Density-matrix bounds for H₂NB as its N–H bonds stretch, (8e, 8o)

The model geometry is planar C2v, with these bond lengths in Å: B–N 1.38; each N–H 1.02. Angle: H1–N–H2 115°. From there N–H1 and N–H2 are set to r = 0.9, 1.02, 1.2, 1.5, 1.7, 2 and 2.5 Å, the pieces moving rigidly. At each point H is the Coulomb Hamiltonian of 8 electrons in the 8 natural orbitals of a ¹A₁ CASSCF/cc-pVDZ solution, with 3 inner orbitals (3 a₁) kept full. This finite model is defined by its integrals in double precision, and its lower bounds say nothing about the continuum.

Orbitals at 1.02 Å (C2v labels; main atomic weights; outer means beyond the valence shells):
1 (a₁): σ(N–H); N 2p 39%, H 1s 37%
2 (b₂): σ(N–H); N 2p 61%, H 1s 36%
3 (b₁): π(B–N); N 2p 82%, B 2p 17%
4 (a₁): on B; B 2s 70%, B 2p 28%
5 (b₂): B 2p
6 (b₁): partly outer N p
7 (a₁): σ*(N–H); H 1s 58%, N 2s 18%
8 (b₂): σ*(N–H); H 1s 56%, N 2p 33%, non-valence 10%

E(r) is H's lowest singlet eigenvalue, in millihartree (mEh) from −80.248 hartree. The correlation energy will mean its depth below the restricted Hartree–Fock solution of H that is reached from Φ, the closed-shell determinant of these orbitals with most weight in that state. How do the lower bounds hold up along this path, and do MP2 or coupled cluster fall below them?

Energy bounds are rounded outwards (lower ones down, upper ones up), and MP2, CCSD and CCSD(T) energies towards E. The bounds' gaps, and the percentages that follow, come from the printed numbers.

⟨H⟩ is linear in the one- and two-electron density matrices (the moments), so its minimum under conditions that every state obeys is a lower bound, here certified in interval arithmetic. The minimizing moments are called the optimum. With annihilators a, occupations n = a†a and their total N, ⟨B†B⟩ ≥ 0 for any linear combination B of monomials aa (D), a†a† (Q) or a†a (G). For aaa (T1) or a†aa (T2), the three-electron terms cancel in ⟨B†B + BB†⟩ ≥ 0. The moments are spin-invariant, and obey the sum rules ⟨X(N − 8)⟩ = ⟨XS_z⟩ = 0 for X = 1 or a†a.

Full CI gives the trial state Ψ (¹A₁), which is numerically exact, so the gaps below are the lower bounds' own slack.
r | natural occupations | weight of Φ | correlation energy | E ≤
0.9 Å | 1.98 1.98 1.98 1.91 0.09 0.02 0.02 0.01 | 0.93 | 87.8 | −63.442
1.02 Å | 1.98 1.98 1.97 1.91 0.09 0.03 0.02 0.02 | 0.92 | 95.9 | −95.541
1.2 Å | 1.97 1.97 1.96 1.91 0.09 0.04 0.03 0.03 | 0.91 | 110 | −60.616
1.5 Å | 1.96 1.93 1.91 1.90 0.10 0.09 0.07 0.04 | 0.86 | 140 | 53.504
1.7 Å | 1.94 1.91 1.83 1.82 0.18 0.18 0.07 0.06 | 0.77 | 171 | 117.73
2 Å | 1.92 1.90 1.69 1.51 0.43 0.40 0.09 0.06 | 0.57 | 245 | 165.96
2.5 Å | 1.91 1.85 1.52 1.18 0.77 0.60 0.10 0.07 | 0.36 | 356 | 192.95

Lower bounds, with each gap as a share of the correlation energy:
r | DQ | DQG | DQG+T1 | DQG+T1+T2
0.9 Å | −504 (502%) | −69.49 (6.9%) | −64.888 (1.6%) | −63.607 (0.19%)
1.02 Å | −642 (570%) | −103.58 (8.4%) | −97.495 (2.0%) | −95.781 (0.25%)
1.2 Å | −750 (627%) | −72.47 (11%) | −63.90 (3.0%) | −61.024 (0.37%)
1.5 Å | −819 (623%) | 30.6 (16%) | 44.67 (6.3%) | 52.389 (0.80%)
1.7 Å | −838 (559%) | 78.5 (23%) | 99.58 (11%) | 114.61 (1.8%)
2 Å | −850 (415%) | 120.1 (19%) | 142.5 (9.6%) | 160.33 (2.3%)
2.5 Å | −888 (304%) | 148.0 (13%) | 168.0 (7.0%) | 186.35 (1.9%)
mean seconds | 0.1 | 0.2 | 0.4 | 2.2

Next is the DQG optimum, uncertified. An eigenvalue is the least value of a condition's mean square over B with coefficients of norm 1 (– if above −10⁻⁵). At 2 Å and 2.5 Å another singlet is so close that the optimum may resemble a mixture of states.
r | DQG gap | largest difference from Ψ's occupations | T1 eigenvalue | T2 eigenvalue | gap closed by T1
0.9 Å | 6.048 | 0.0033 | −0.0060 | −0.013 | 76%
1.02 Å | 8.039 | 0.0045 | −0.0077 | −0.017 | 76%
1.2 Å | 11.854 | 0.0076 | −0.010 | −0.021 | 72%
1.5 Å | 22.904 | 0.031 | −0.020 | −0.034 | 61%
1.7 Å | 39.23 | 0.079 | −0.031 | −0.047 | 54%
2 Å | 45.86 | 0.066 | −0.057 | −0.069 | 49%
2.5 Å | 44.95 | 0.23 | −0.062 | −0.081 | 44%

At 1.02 Å, Ψ has the leading weights |22220000⟩ 0.923, |22202000⟩ 0.044, |22020200⟩ 0.0068 (digits are occupations of that point's natural orbitals, in order). The DQG optimum violates T1, for example on orbitals 3 [π(B–N)], 4 [on B], 5 [B 2p] and 6 [partly outer N p]. Take B₁ = a₆↑a₅↓a₅↑, B₂ = a₆↑a₄↓a₄↑ and B₃ = a₆↑a₃↓a₃↑ (braces are anticommutators).
rounded mean of | Ψ | DQG
{B₁†, B₁} = n₅↑n₅↓n₆↑ + (1−n₅↑)(1−n₅↓)(1−n₆↑) = 1 − n₅↑ − n₅↓ − n₆↑ + n₅↑n₅↓ + n₅↑n₆↑ + n₅↓n₆↑ | 0.943 | 0.954
{B₂†, B₂} = n₄↑n₄↓n₆↑ + (1−n₄↑)(1−n₄↓)(1−n₆↑) | 0.056 | 0.044
{B₃†, B₃} = n₃↑n₃↓n₆↑ + (1−n₃↑)(1−n₃↓)(1−n₆↑) | 0.001 | −0.001
{B₁†, B₂} = [n₆↑ + (1−n₆↑)]a†₅↑a†₅↓a₄↓a₄↑ = a†₅↑a†₅↓a₄↓a₄↑ | −0.207 | −0.207
{B₁†, B₃} = [n₆↑ + (1−n₆↑)]a†₅↑a†₅↓a₃↓a₃↑ = a†₅↑a†₅↓a₃↓a₃↑ | −0.001 | 0.019
{B₂†, B₃} = [n₆↑ + (1−n₆↑)]a†₄↑a†₄↓a₃↓a₃↑ = a†₄↑a†₄↓a₃↓a₃↑ | 0.001 | 0.000
The last column's −0.001 for B₃ is already impossible, and the cross terms make it worse. For B = B₁ + 4B₂ − 4B₃, ⟨B†B + BB†⟩ = 0.954 + 16×0.044 − 16×0.001 − 8×0.207 − 8×0.019 − 32×0.000 = −0.166, against 0.175 in Ψ. Alone, this 3×3 block gives E ≥ −103.19, closing 4.9% of the gap.

That optimum also violates T2, for example on orbitals 3 [π(B–N)], 4 [on B] and 5 [B 2p]. Take B₁ = a†₅↓a₄↓a₃↑, B₂ = a†₄↑a₅↑a₃↑ and B₃ = a†₃↓a₅↑a₄↓.
rounded mean of | Ψ | DQG
{B₁†, B₁} = n₃↑n₄↓(1−n₅↓) + (1−n₃↑)(1−n₄↓)n₅↓ = n₅↓ + n₃↑n₄↓ − n₃↑n₅↓ − n₄↓n₅↓ | 0.9428 | 0.9542
{B₂†, B₂} = n₃↑(1−n₄↑)n₅↑ + (1−n₃↑)n₄↑(1−n₅↑) | 0.0565 | 0.0451
{B₃†, B₃} = (1−n₃↓)n₄↓n₅↑ + n₃↓(1−n₄↓)(1−n₅↑) | 0.0005 | −0.0007
{B₁†, B₂} = [n₃↑ + (1−n₃↑)]a†₄↑a†₄↓a₅↓a₅↑ = a†₄↑a†₄↓a₅↓a₅↑ | −0.2074 | −0.2068
{B₁†, B₃} = [n₄↓ + (1−n₄↓)]a†₃↑a†₃↓a₅↓a₅↑ = a†₃↑a†₃↓a₅↓a₅↑ | −0.0013 | 0.0189
{B₂†, B₃} = [n₅↑ + (1−n₅↑)]a†₃↑a†₃↓a₄↓a₄↑ = a†₃↑a†₃↓a₄↓a₄↑ | 0.0013 | −0.0001
The last column's −0.0007 for B₃ is already impossible, and the cross terms make it worse. For B = B₁ + 4B₂ − 5B₃, ⟨B†B + BB†⟩ = 0.9542 + 16×0.0451 − 25×0.0007 − 8×0.2068 − 10×0.0189 + 40×0.0001 = −0.1811, against 0.1611 in Ψ. Alone, this 3×3 block gives E ≥ −103.39, closing 2.4% of the gap.

At 2 Å, where the DQG gap is largest in mEh, Ψ has the leading weights |22220000⟩ 0.575, |22111100⟩ 0.116, |22202000⟩ 0.072. The DQG optimum violates T2, for example on orbitals 1 [π(B–N)], 2 [σ(B–N)], 5 [mixed] and 7 [π*(B–N)]. Take B₁ = a†₅↓a₇↑a₂↑ and B₂ = a†₇↓a₇↑a₁↑.
rounded mean of | Ψ | DQG
{B₁†, B₁} = n₂↑(1−n₅↓)n₇↑ + (1−n₂↑)n₅↓(1−n₇↑) = n₅↓ − n₂↑n₅↓ + n₂↑n₇↑ − n₅↓n₇↑ | 0.037 | 0.052
{B₂†, B₂} = n₁↑n₇↑(1−n₇↓) + (1−n₁↑)(1−n₇↑)n₇↓ | 0.008 | −0.003
{B₁†, B₂} = −[n₇↑ + (1−n₇↑)]a†₂↑a†₇↓a₅↓a₁↑ = −a†₂↑a†₇↓a₅↓a₁↑ | 0.011 | 0.028
The last column's −0.003 for B₂ is already impossible, and the cross term makes it worse. For B = B₁ − 2B₂, ⟨B†B + BB†⟩ = 0.052 − 4×0.003 − 4×0.028 = −0.072, against 0.025 in Ψ. Alone, this 2×2 block gives E ≥ 121.2, closing 2.4% of the gap.

That optimum also violates T1, for example on orbitals 4 [nonbonding], 5 [mixed] and 6 [σ*(N–H)]. For B = a₆↑a₅↑a₄↑, {B†, B} = n₄↑n₅↑n₆↑ + (1−n₄↑)(1−n₅↑)(1−n₆↑) = 1 − n₄↑ − n₅↑ − n₆↑ + n₄↑n₅↑ + n₄↑n₆↑ + n₅↑n₆↑ has the mean 0.010 in Ψ, but −0.019 in that optimum. Alone, this inequality gives E ≥ 120.4, closing 0.7% of the gap.

At 2.5 Å, Ψ has the leading weights |22220000⟩ 0.365, |22111100⟩ 0.185, |22202000⟩ 0.128. The DQG optimum violates T2, for example on orbitals 1 [π(B–N)], 2 [σ(B–N)], 6 [nonbonding] and 7 [π*(B–N)]. Take B₁ = a†₆↓a₇↑a₂↑ and B₂ = a†₇↓a₇↑a₁↑.
rounded mean of | Ψ | DQG
{B₁†, B₁} = n₂↑(1−n₆↓)n₇↑ + (1−n₂↑)n₆↓(1−n₇↑) = n₆↓ − n₂↑n₆↓ + n₂↑n₇↑ − n₆↓n₇↑ | 0.057 | 0.049
{B₂†, B₂} = n₁↑n₇↑(1−n₇↓) + (1−n₁↑)(1−n₇↑)n₇↓ | 0.011 | −0.006
{B₁†, B₂} = −[n₇↑ + (1−n₇↑)]a†₂↑a†₇↓a₆↓a₁↑ = −a†₂↑a†₇↓a₆↓a₁↑ | −0.016 | −0.030
The last column's −0.006 for B₂ is already impossible, and the cross term makes it worse. For B = B₁ + 2B₂, ⟨B†B + BB†⟩ = 0.049 − 4×0.006 − 4×0.030 = −0.095, against 0.037 in Ψ. Alone, this 2×2 block, the better of two tried, gives E ≥ 149.0, closing 2.2% of the gap.

MP2, CCSD (iterated from the CISD amplitudes) and CCSD(T) are floating-point values for the same H, on the restricted Hartree–Fock solution that Φ relaxes to. A value below a lower bound is marked with the first rung that shows it. Unmarked values lie above E.
r | HOMO–LUMO gap (hartree) | MP2 | CCSD | CCSD(T)
0.9 Å | 0.55 | −41.9 | −63.13 | −63.257
1.02 Å | 0.54 | −72.1 | −95.10 | −95.28
1.2 Å | 0.54 | −33.7 | −59.87 | −60.18
1.5 Å | 0.48 | 90.5 | 55.34 | 54.46
1.7 Å | 0.38 | 173.2 | 122.6 | 119.26
2 Å | 0.28 | 265.3 | 184.1 | 168.1
2.5 Å | 0.20 | 336.1 | 211.5 | 170.5 < DQG+T1+T2
CCSD(T) is below this H's exact energy at 2.5 Å, by at least 186.35 − 170.5 = 15.85 mEh (4.5% of the correlation energy).

One point's lower bound and another's upper bound enclose E(2.5 Å) − E(1.02 Å), which the trial energies put at 288.491.
conditions | at least | at most | width over that
DQG | 148.0 − (−95.541) = 243.541 | 192.95 − (−103.58) = 296.53 | 18%
DQG+T1 | 168.0 − (−95.541) = 263.541 | 192.95 − (−97.495) = 290.445 | 9.3%
DQG+T1+T2 | 186.35 − (−95.541) = 281.891 | 192.95 − (−95.781) = 288.731 | 2.4%
DQG proves that 1.02 Å is the lowest of these points in this orbital space, whereas DQ cannot rule out 0.9 Å, 1.2 Å, 1.5 Å, 1.7 Å, 2 Å or 2.5 Å.